Which occupied and virtual blocks of T1 and T2 matter: 10 electrons in 7 orbitals of formyl chloride with its C–Cl bond stretched to 2.00 Å

Formyl chloride (CHClO, SMILES O=CCl), with its C–Cl bond stretched from 1.74 to 2.00 Å. Bond lengths in Å: C–H 1.10. We keep 10 electrons in 7 localized RHF/6-31G orbitals, and freeze the other 22. Filled in the mean field: 1 = s(Cl), 2 = σ(C–H), 3 = p(O), 4 = σ(C–Cl), 5 = p(Cl). Empty: 6 = σ*(C–Cl), 7 = σ*(C–H).

H = Σ h_pq E_pq + ½ Σ (pq|rs)(E_pq E_rs − δ_qr E_ps), where E_pq = a_p†a_q + b_p†b_q, and a and b annihilate up and down electrons. Our bounds are for this finite model, defined by these rounded integrals, with h_pq = h_qp, (pq|rs) = (qp|rs) = (rs|pq) and all others zero. Repulsion integrals under 15 were replaced by their mean field. All energies are in millihartree.
h11 = −4097, h22 = −3741, h33 = −3261, h44 = −4023, h55 = −3573, h66 = −3480, h77 = −2731, h12 = −20, h13 = −9, h14 = −284, h16 = 184, h23 = −81, h24 = −148, h25 = −21, h26 = −116, h27 = −348, h34 = 73, h35 = −10, h36 = 217, h37 = −17, h45 = 3, h46 = 8, h47 = 62, h67 = −150
(11|11) = 603, (11|22) = 208, (11|33) = 185, (11|44) = 416, (11|55) = 522, (11|66) = 355, (11|77) = 203, (22|22) = 706, (22|33) = 313, (22|44) = 355, (22|55) = 225, (22|66) = 409, (22|77) = 639, (33|33) = 719, (33|44) = 276, (33|55) = 197, (33|66) = 374, (33|77) = 310, (44|44) = 525, (44|55) = 412, (44|66) = 470, (44|77) = 335, (55|55) = 523, (55|66) = 348, (55|77) = 218, (66|66) = 502, (66|77) = 386, (77|77) = 637
(14|14) = 48, (15|15) = 108, (16|16) = 42, (24|24) = 21, (26|26) = 27, (27|27) = 154, (36|36) = 66, (45|45) = 26, (46|46) = 129, (47|47) = 19, (67|67) = 24
(11|14) = −18, (11|16) = 27, (11|26) = 18, (11|27) = 22, (11|34) = 28, (11|36) = −49, (11|46) = −121, (11|47) = −30, (11|67) = 28, (22|14) = 16, (22|16) = −35, (22|24) = −15, (22|26) = −17, (22|27) = 32, (22|34) = −32, (22|36) = −39, (22|37) = 31, (22|46) = 115, (22|47) = 46, (33|16) = −23, (33|23) = 17, (33|27) = 51, (33|36) = 130, (33|37) = −45, (33|46) = 78, (33|67) = −52, (44|14) = 50, (44|16) = −48, (44|24) = 36, (44|26) = 31, (44|27) = 63, (44|36) = −60, (44|47) = −16, (44|67) = 16, (55|14) = 20, (55|24) = 16, (55|26) = 18, (55|27) = 23, (55|34) = 20, (55|36) = −43, (55|46) = −95, (55|47) = −25, (55|67) = 23, (66|14) = 25, (66|16) = −38, (66|24) = 27, (66|26) = 20, (66|27) = 94, (66|34) = −23, (66|36) = −38, (66|46) = 67, (77|16) = −31, (77|24) = −21, (77|26) = −16, (77|27) = −17, (77|34) = −28, (77|36) = −32, (77|37) = 33, (77|46) = 104, (77|47) = 47
(14|16) = −43, (15|45) = 22, (24|26) = 21, (24|27) = 27, (26|67) = 18, (27|34) = −15, (27|36) = −15, (27|46) = 42, (27|47) = −20, (34|46) = −35, (36|37) = −22, (45|56) = −17, (46|47) = 15, (46|67) = −20

We want the energy E of the lowest singlet to within 0.07, using only some blocks of the three-index conditions. A block takes each factor from one class of the mean field's orbitals: occupied (o), {1,2,3,4,5}; virtual (v), {6,7}. The variational 2-RDM (two-electron reduced density matrix) lower bound, or bootstrap, is a semidefinite program. Its unknowns are the one- and two-body moments (expectation values), and it minimizes ⟨H⟩ under conditions that the true state meets. The moments that it finds, the minimizer, need not be those of any state. They can be taken real, and averaged over spin rotations. We start with the sum rules ⟨N⟩ = 10, ⟨E_pq N⟩ = 10⟨E_pq⟩ and ⟨S²⟩ = 0, and with ⟨O†O⟩ ≥ 0 for every O that removes two electrons (the P condition), adds two (Q) or moves one (G). At each step we try further conditions, shortlist them, and from that list keep the cheapest that meets the target, or else the cheapest that gains at least half as much as the best. A new block can be a matrix of its own, or share one with other blocks, which adds the entries between them. If it joins the last matrix that we kept, we count only the rise in cost.

For orbital 1, say, α1 = a1†a1, β1 = b1†b1, α1′ = 1 − α1, n1 = E11, m1 = 2 − n1, S1 is its spin, and z1 and d1 project on zero and double occupation. A configuration lists the number of electrons in each orbital. The upper bound comes from a trial state, here the lowest singlet eigenvector, at −22324.181. Its main configurations, with their weights rounded down, are 2222200 96.6%, 2220220 1.6%, 2022202 0.70%, 2202220 0.23%, 2121211 0.14%, 2220211 0.10%. Numbers are computed in floating point unless they are called proved. Proved bounds are rounded outwards. Unproved energies and gains can be off by 1 in their last digit, as we round them so that they add up. Working uses the printed numbers, an expectation value given without working uses the unrounded moments, and a 0 may be a small number rounded.

Step 1. P, Q and G give −22325.532, which leaves a gap of 1.351. We show a few of the moments, rounded, in units of 10⁻⁴. We mostly pick ones that differ a lot from the trial state's, or that a test below depends on.
moment | meaning | trial state | minimizer
z2 | σ(C–H) empty | 75 | 84
m2n6 | holes in σ(C–H) times electrons in σ*(C–Cl) | 40 | 145
m2n7 | holes in σ(C–H) times electrons in σ*(C–H) | 321 | 348
n6n7 | electrons in σ*(C–Cl) times electrons in σ*(C–H) | 42 | 156
E62² | a pair from σ(C–H) to σ*(C–Cl) | −267 | −591
E76² | a pair from σ*(C–Cl) to σ*(C–H) | 61 | 97
E42E76 | electrons from σ(C–H) to σ(C–Cl) and from σ*(C–Cl) to σ*(C–H) | −23 | 28
Against the trial state, the minimizer changes the terms of H that move no electrons by +1.87. Among the others, it saves most on moving a pair from σ(C–H) to σ*(C–Cl) (−0.88), then two electrons from p(O) to σ*(C–Cl) and σ*(C–H) (−0.50), then a pair from σ(C–H) to σ*(C–H) (−0.45).
With K = n6 + n7 electrons excited, ⟨K(K − 1)⟩/⟨K⟩ would be 1 for double excitations alone. It is 1.01 in the trial state and 1.34 in the minimizer, whose excitations come in larger bunches.

To find the numbered tests, we scan thousands of simple three-index inequalities at the minimizer, and pick a few that it breaks, favouring short ones with a large estimated gain.

Erdahl's T1 condition is ⟨O†O + OO†⟩ ≥ 0 for any sum O of products of three annihilators. The three-body terms cancel.
(1) This tests the amplitude for moving a pair from σ*(C–Cl) to σ*(C–H) with the T1 operators u = a2a7b7 and v = a2a6b6, writing (u,v) for ⟨u†v + vu†⟩.
(u,u) = ⟨α2α7β7 + α2′α7′β7′⟩ = ⟨½ m2 + d7 − ½ m2n7⟩ = ½(187) + 84 − ½(348) = 3.5
(v,v) = ⟨α2α6β6 + α2′α6′β6′⟩ = ⟨½ m2 + d6 − ½ m2n6⟩ = ½(187) + 223 − ½(145) = 244
(u,v) = ⟨a7†b7†b6a6⟩ = ⟨½ E76²⟩ = ½(97) = 48.5
For O = 6u − v, (O,O) = 36(3.5) + 244 − 12(48.5) = −212, which is impossible. The trial state gives 186.

T2 is like T1, but for products of a creator followed by two annihilators.
(2) This tests the amplitude for moving two electrons from σ(C–H) and σ*(C–Cl) to σ(C–Cl) and σ*(C–H) with the T2 operators u = b2†a2a7, v = b4†a2a6 and w = b4†a4a7.
(u,u) = ⟨α2β2′α7 + α2′β2α7′⟩ = ⟨½ m2 − z2 + ⅔ S2·S7⟩ = ½(187) − 84 + ⅔(−12) = 1.5
(v,v) = ⟨α2β4′α6 + α2′β4α6′⟩ = ⟨½ m2 − ¼ m2m4 − ¼ m2n6 + ¼ m4n6 + ⅓ S2·S4 + ⅓ S2·S6 + ⅓ S4·S6⟩ = ½(187) − ¼(58) − ¼(145) + ¼(753) + ⅓(1) + ⅓(−3) + ⅓(−13) = 226
(w,w) = ⟨α4β4′α7 + α4′β4α7′⟩ = ⟨½ m4 − z4 + ⅔ S4·S7⟩ = ½(404) − 181 + ⅔(−10) ≈ 14.3
(u,v) = ⟨−a7†b4†b2a6⟩ = ⟨−⅓ E42E76 − ⅙ E72E46⟩ = −⅓(28) − ⅙(149) ≈ −34
(u,w) = ⟨−a2†b4†b2a4⟩ = ⟨⅔ S2·S4⟩ = ⅔(1) ≈ 0.7
(v,w) = ⟨a4†a7†a6a2⟩ = ⟨⅙ E42E76 − ⅙ E72E46⟩ = ⅙(28) − ⅙(149) ≈ −20.2
For O = 8u + v + w, (O,O) = 64(1.5) + 226 + 14.3 + 16(−34) + 16(0.7) + 2(−20.2) ≈ −237, which is impossible. The trial state gives 240.

A condition's cost is its number of Lagrange multipliers: one for an equation or inequality, and r(r + 1)/2 for each spin block with r rows, which makes 3724 for P, Q and G. Its least eigenvalue is that of its matrix at the current minimizer, in the moments' units, with a row for each distinct product of operators. Its gain is the rise in the bound when we add it and solve again.
condition | cost | least eigenvalue | gain
T1 on ooo | 875 | 9688 | 0.000
T1 on oov | 1485 | −7.2 | 0.094
T1 on ovv | 225 | −7.6 | 0.120
T1 on vvv | 3 | 9711 | 0.000
T2 on o†oo | 9150 | −3.5 | 0.007
T2 on o†ov | 6325 | −15 | 0.270
T2 on o†vv | 225 | 9689 | 0.000
T2 on v†oo | 1485 | 9682 | 0.000
T2 on v†ov | 1030 | −11 | 0.073
T2 on v†vv | 39 | 11 | 0.000
We keep T2 on o†ov, and the gap falls to 1.081.

Step 2.
moment | meaning | trial state | minimizer
m2n6 | holes in σ(C–H) times electrons in σ*(C–Cl) | 40 | 122
m2n7 | holes in σ(C–H) times electrons in σ*(C–H) | 321 | 342
n6n7 | electrons in σ*(C–Cl) times electrons in σ*(C–H) | 42 | 137
E76² | a pair from σ*(C–Cl) to σ*(C–H) | 61 | 83
E63E73 | electrons from p(O) to σ*(C–Cl) and from p(O) to σ*(C–H) | 229 | 338
⟨K(K − 1)⟩/⟨K⟩ is 1.28, against 1.01 in the trial state.

(3) This tests the amplitude for moving a pair from σ*(C–Cl) to σ*(C–H) with the T2 operators u = b6†a2a7, v = b6†a6a7 and w = b7†a2a6.
(u,u) = ⟨α2β6′α7 + α2′β6α7′⟩ = ⟨½ n7 + ¼ m2n6 − ¼ m2n7 − ¼ n6n7 + ⅓ S2·S6 + ⅓ S2·S7 + ⅓ S6·S7⟩ = ½(207) + ¼(122) − ¼(342) − ¼(137) + ⅓(−5) + ⅓(−14) + ⅓(−8) = 5.25
(v,v) = ⟨α6β6′α7 + α6′β6α7′⟩ = ⟨½ n6 − d6 + ⅔ S6·S7⟩ = ½(486) − 221 + ⅔(−8) ≈ 16.7
(w,w) = ⟨α2α6β7′ + α2′α6′β7⟩ = ⟨½ n6 − ¼ m2n6 + ¼ m2n7 − ¼ n6n7 + ⅓ S2·S6 + ⅓ S2·S7 + ⅓ S6·S7⟩ = ½(486) − ¼(122) + ¼(342) − ¼(137) + ⅓(−5) + ⅓(−14) + ⅓(−8) ≈ 255
(u,v) = ⟨−a6†a2β6 + a6†a2α7⟩ = ⟨−½ E62n6 + ⅙ E62n7 − ⅙ E72E67⟩ = −½(1) + ⅙(16) − ⅙(−11) = 4
(u,w) = ⟨−a7†b7†b6a6⟩ = ⟨−½ E76²⟩ = −½(83) = −41.5
(v,w) = ⟨a7†b7†b6a2⟩ = ⟨½ E72E76⟩ = ½(10) = 5
For O = 13u − 3v + 2w, (O,O) = 169(5.25) + 9(16.7) + 4(255) − 78(4) + 52(−41.5) − 12(5) ≈ −472, which is impossible. The trial state gives 1027.

(4) This tests the amplitude for moving a pair from σ*(C–Cl) to σ*(C–H) with the T1 operators u = a2a7b7, v = a2b3a7 and w = a2a6b6.
(u,u) = ⟨α2α7β7 + α2′α7′β7′⟩ = ⟨½ m2 + d7 − ½ m2n7⟩ = ½(186) + 85 − ½(342) = 7
(v,v) = ⟨α2β3α7 + α2′β3′α7′⟩ = ⟨½ n7 + ¼ m2m3 − ¼ m2n7 − ¼ m3n7 − ⅓ S2·S3 + ⅓ S2·S7 − ⅓ S3·S7⟩ = ½(207) + ¼(61) − ¼(342) − ¼(72) − ⅓(0) + ⅓(−14) − ⅓(−1) ≈ 10.9
(w,w) = ⟨α2α6β6 + α2′α6′β6′⟩ = ⟨½ m2 + d6 − ½ m2n6⟩ = ½(186) + 221 − ½(122) = 253
(u,v) = ⟨b7†b3α2′ − b7†b3α7⟩ = ⟨−½ E73n7 + ⅓ E73m2 − ⅙ E72E23⟩ = −½(−7) + ⅓(5) − ⅙(0) ≈ 5.2
(u,w) = ⟨a7†b7†b6a6⟩ = ⟨½ E76²⟩ = ½(83) = 41.5
(v,w) = ⟨−a6†b6†b3a7⟩ = ⟨−½ E63E67⟩ = −½(−5) = 2.5
For O = 6u − 2v − w, (O,O) = 36(7) + 4(10.9) + 253 − 24(5.2) − 12(41.5) + 4(2.5) ≈ −64, which is impossible. The trial state gives 237.

From here on we list a block on its own only if its least eigenvalue is negative, and among the six lowest for single blocks. We try only a few shared matrices: up to five that add a block to the last matrix that we kept and, from step 3, up to two that pair new blocks of the other type, T1 or T2. Where there are more to choose from, we compare their least eigenvalues, and favour low ones. We solve with 14 conditions, and list 9.
condition | cost | least eigenvalue | gain
T1 on oov | 1485 | −1.1 | 0.007
T1 on ovv | 225 | −1.3 | 0.006
T2 on o†oo | 9150 | −0.01 | 0.000
T2 on v†ov | 1030 | −2.0 | 0.017
T2 on o†ov and o†oo in one matrix | 24150 | −6.3 | 0.224
T2 on o†ov and o†vv in one matrix | 2475 | −2.8 | 0.097
T2 on o†ov and v†oo in one matrix | 7485 | −14 | 0.515
T2 on o†ov and v†ov in one matrix | 6030 | −6.7 | 0.339
T2 on o†ov and v†vv in one matrix | 939 | −2.8 | 0.062
The last addition has cut the gain of T1 on oov from 0.094 to 0.007. We keep T2 on o†ov and v†ov in one matrix, and the gap falls to 0.742.

Step 3.
moment | meaning | trial state | minimizer
m2m3 | holes in σ(C–H) times holes in p(O) | 5 | 48
m2n6 | holes in σ(C–H) times electrons in σ*(C–Cl) | 40 | 100
n6n7 | electrons in σ*(C–Cl) times electrons in σ*(C–H) | 42 | 111
E72² | a pair from σ(C–H) to σ*(C–H) | −1686 | −1711
E63E73 | electrons from p(O) to σ*(C–Cl) and from p(O) to σ*(C–H) | 229 | 298
⟨K(K − 1)⟩/⟨K⟩ is 1.20, against 1.01 in the trial state.

We solve with 14 conditions, and list 7.
condition | cost | least eigenvalue | gain
T1 on oov | 1485 | −0.77 | 0.004
T2 on o†ov, v†ov and o†oo in one matrix | 30150 | −3.3 | 0.251
T2 on o†ov, v†ov and o†vv in one matrix | 3375 | −7.1 | 0.323
T2 on o†ov, v†ov and v†oo in one matrix | 9885 | −11 | 0.526
T2 on o†ov, v†ov and v†vv in one matrix | 1299 | −2.1 | 0.054
T1 on ooo and ovv in one matrix | 1950 | −6.3 | 0.280
T1 on oov and vvv in one matrix | 1588 | −5.5 | 0.111
We keep T1 on ooo and ovv in one matrix, and the gap falls to 0.462.

Step 4.
moment | meaning | trial state | minimizer
m2n6 | holes in σ(C–H) times electrons in σ*(C–Cl) | 40 | 74
m3n7 | holes in p(O) times electrons in σ*(C–H) | 11 | 34
n6n7 | electrons in σ*(C–Cl) times electrons in σ*(C–H) | 42 | 81
E72² | a pair from σ(C–H) to σ*(C–H) | −1686 | −1702
E72E64 | electrons from σ(C–H) to σ*(C–H) and from σ(C–Cl) to σ*(C–Cl) | −729 | −759
Against the trial state, the minimizer changes the terms of H that move no electrons by +1.38. Among the others, it saves most on moving two electrons from σ(C–H) and σ(C–Cl) to σ*(C–Cl) and σ*(C–H) (−0.26), then a pair from σ(C–H) to σ*(C–H) (−0.25), then a pair from σ(C–Cl) to σ*(C–Cl) (−0.20).

We solve with 10 conditions, and list 5.
condition | cost | least eigenvalue | gain
T1 on oov | 1485 | −0.16 | 0.000
T1 on ooo, ovv and oov in one matrix | 4785 | −4.3 | 0.162
T1 on ooo, ovv and vvv in one matrix | 123 | −1.6 | 0.046
T2 on o†oo and v†oo in one matrix | 17885 | −0.28 | 0.002
T2 on o†oo and o†vv in one matrix | 12125 | −0.18 | 0.000
We keep T1 on ooo, ovv and oov in one matrix, and the gap falls to 0.300.

Step 5.
moment | meaning | trial state | minimizer
m2n6 | holes in σ(C–H) times electrons in σ*(C–Cl) | 40 | 56
m3n7 | holes in p(O) times electrons in σ*(C–H) | 11 | 21
n6n7 | electrons in σ*(C–Cl) times electrons in σ*(C–H) | 42 | 60
E64² | a pair from σ(C–Cl) to σ*(C–Cl) | −2535 | −2549
E72² | a pair from σ(C–H) to σ*(C–H) | −1686 | −1698

We solve with 8 conditions, and list 3.
condition | cost | least eigenvalue | gain
T1 on ooo, ovv, oov and vvv in one matrix | 223 | −2.0 | 0.052
T2 on o†oo and v†oo in one matrix | 17885 | −0.33 | 0.002
T2 on o†oo and o†vv in one matrix | 12125 | −0.11 | 0.000
We keep T1 on ooo, ovv, oov and vvv in one matrix, and the gap falls to 0.248.

In one more step we solve with 6 conditions, but the one that we would keep narrows the gap by under 1%. We stop without it.

T2′ extends T2 by letting each of its two squares add its own single annihilators, on any of the same orbitals, to O.
These five additions cost 19313, and fall short of the target. Leaving out each matrix in turn would lose 0.097 and 0.494. For comparison, P, Q and G would leave 0.345 with all of T1 at a cost of 6958, or 0.008 with all of T2′ at a cost of 74781.

For the conditions that we kept, the Lagrange multipliers write H as a constant plus terms with nonnegative expectation values (a sum-of-squares certificate, too long to print). Rounding them and the trial state, checking in exact arithmetic and rounding the result outwards proves −22324.429 ≤ E ≤ −22324.180.
Evaluating the certificate in the trial state shows where the remaining gap is, rounded so as to add up: 0.001 in P, 0.038 in Q, 0.106 in G, 0.031 in T2 on o†ov and v†ov in one matrix and 0.072 in T1 on ooo, ovv, oov and vvv in one matrix.